Temple's bound by hand for the lowest S level of charges −1, −1, +5 with masses 4, 1, ∞

Particles 1, 2 and 3 have charges −1, −1, +5 and masses 4, 1, ∞, and move in continuous space. With ħ = 1,
H = p₁²/8 + p₂²/2 − 5/r₁ − 5/r₂ + 1/r₁₂,
where r₁ and r₂ are measured from particle 3.
The S sector has L = 0 and even parity. Its continuum starts at E∞ = −50, the 1s energy of the pair (1, 3). Enclose its lowest level E₁ with a single exponential, relative to the binding energy B = E∞ − E₁.

Bounds are rounded outwards (lower ones down, upper ones up). Gaps and the final percentages come from the printed numbers.

The next level. Removing the positive term 1/r₁₂ lowers the first levels to −62.5 (1s1s), −53.125 (1s2s) and −51.388… (1s3s). On 1s1s and 1s2s, r₁₂ has the matrix D ≈ [0.3118, −0.1094; −0.1094, 1.203], and by Cauchy–Schwarz 1/r₁₂ is at least the operator that is D⁻¹ on them and 0 elsewhere (Bazley's projection). Adding D⁻¹ to their energies gives [−59.187, 0.301; 0.301, −52.266], with eigenvalues −59.200 and −52.253. 1s3s and the higher states stay put, so, rounding down, E₂ ≥ −52.26. With no level in between, (H − E₁)(H + 52.26) ≥ 0, which is Temple's E₁ ≥ ⟨H⟩ − σ²/(−52.26 − ⟨H⟩) for a state with ⟨H⟩ < −52.26 and variance σ².

An uncorrelated function. Take φ = exp(−20r₁ − 4.4r₂), with θᵢ the angle at particle i:
Hφ/φ = −59.68 − 0.6/r₂ + 1/r₁₂.
Here ⟨1/r₂⟩ = 4.4 and ⟨1/r₁₂⟩ ≈ 4.1396, so ⟨H⟩ ≈ −59.6800 − 2.6400 + 4.1396 = −58.1804, which rounds up to −58.180. Also ⟨1/r₁₂²⟩ ≈ 31.657, ⟨1/r₂²⟩ = 38.72 and ⟨1/(r₂r₁₂)⟩ = 107448/3721. The covariances of 1/r₂ and 1/r₁₂ are
[19.36, 10.66; 10.66, 14.52].
Weighted by the coefficients in Hφ/φ, the diagonal gives 6.97 + 14.52 and the cross terms −12.79, so σ² ≈ 8.70. Subtracting 8.70/5.92 gives −59.65 ≤ E₁ ≤ −58.180.

A correlated function. Take φ = exp(−20r₁ − 4.8r₂ + 0.5r₁₂):
Hφ/φ = −61.67625 − 0.2/r₂ + 0.375/r₁₂ + 2.5 cos θ₁ + 2.4 cos θ₂.
Here ⟨1/r₂⟩ ≈ 4.3286, ⟨1/r₁₂⟩ ≈ 4.0251, ⟨cos θ₁⟩ ≈ 0.22625 and ⟨cos θ₂⟩ ≈ 0.94272, so ⟨H⟩ ≈ −61.67625 − 0.86572 + 1.50941 + 0.56563 + 2.26253 = −58.2044, which rounds up to −58.204. The covariances of 1/r₂, 1/r₁₂, cos θ₁ and cos θ₂ are
[19.09, 10.28, 0.5138, −0.3498; 10.28, 13.51, −0.06727, −0.2803; 0.5138, −0.06727, 0.3185, −0.01401; −0.3498, −0.2803, −0.01401, 0.02239].
Weighted by the coefficients in Hφ/φ, the diagonal gives 0.764 + 1.900 + 1.991 + 0.129 and the cross terms −2.519, so σ² ≈ 2.27. Subtracting 2.27/5.944 gives −58.586 ≤ E₁ ≤ −58.204.

For scale, a separate calculation with 91 Hylleraas terms gives −58.23616 ≤ E₁ ≤ −58.23590, whose upper end gives B ≈ 8.24. These are several choices of exp(−αr₁ − βr₂ + γr₁₂), some tuned on a coarse grid:
choice | α, β, γ | E₁ ≤ | σ² | E₁ ≥ | gap/B
hydrogenic | 20, 5, 0 | −57.860 | 17.9 | −61.06 | 0.39
tuned for ⟨H⟩ at γ = 0 | 20, 4.2, 0 | −58.211 | 8.80 | −59.69 | 0.18
tuned for Temple at γ = 0 | 20, 4.4, 0 | −58.180 | 8.70 | −59.65 | 0.18
tuned for ⟨H⟩ | 20, 4.4, 0.25 | −58.2269 | 4.044 | −58.905 | 0.082
tuned for Temple | 20, 4.8, 0.5 | −58.204 | 2.27 | −58.586 | 0.046
exact cusps | 20, 5, 0.8 | −58.176 | 4.983 | −59.019 | 0.10

One more term, ψ = (1 + t f) exp(−20r₁ − 4.8r₂ + 0.5r₁₂), with t chosen for the lower bound:
f | t | E₁ ≤ | σ² | E₁ ≥ | gap/B
r₁₂² | −0.25 | −58.159 | 1.94 | −58.488 | 0.040
r₁r₂ cos θ₃ | 0.8 | −58.2169 | 1.16 | −58.412 | 0.024
r₂² | 0.38 | −58.2125 | 2.081 | −58.563 | 0.043
The table leaves out f = r₁₂, (r₁ − r₂)², r₁r₂, r₁, r₂ and (r₁₂ − r₂), each of which removes under 3% of the lower bound's error. For f = r₁r₂ cos θ₃, in Lehmann's form, E₁ ≥ −52.26 + ‖(H + 52.26)ψ‖²/⟨ψ|H + 52.26|ψ⟩ ≈ −52.26 − (37.60 − 2.431t + 1.482t²)/(5.944 + 0.02478t − 0.02147t²), which at t = 0.8 is at least −58.412.

Measured from −58.23590, that function's upper bound is 0.23% of B higher and its lower bound 2.1% lower, against 52% without repulsion. Bazley's small matrix itself gives E₁ ≥ −59.21, which is 12% lower.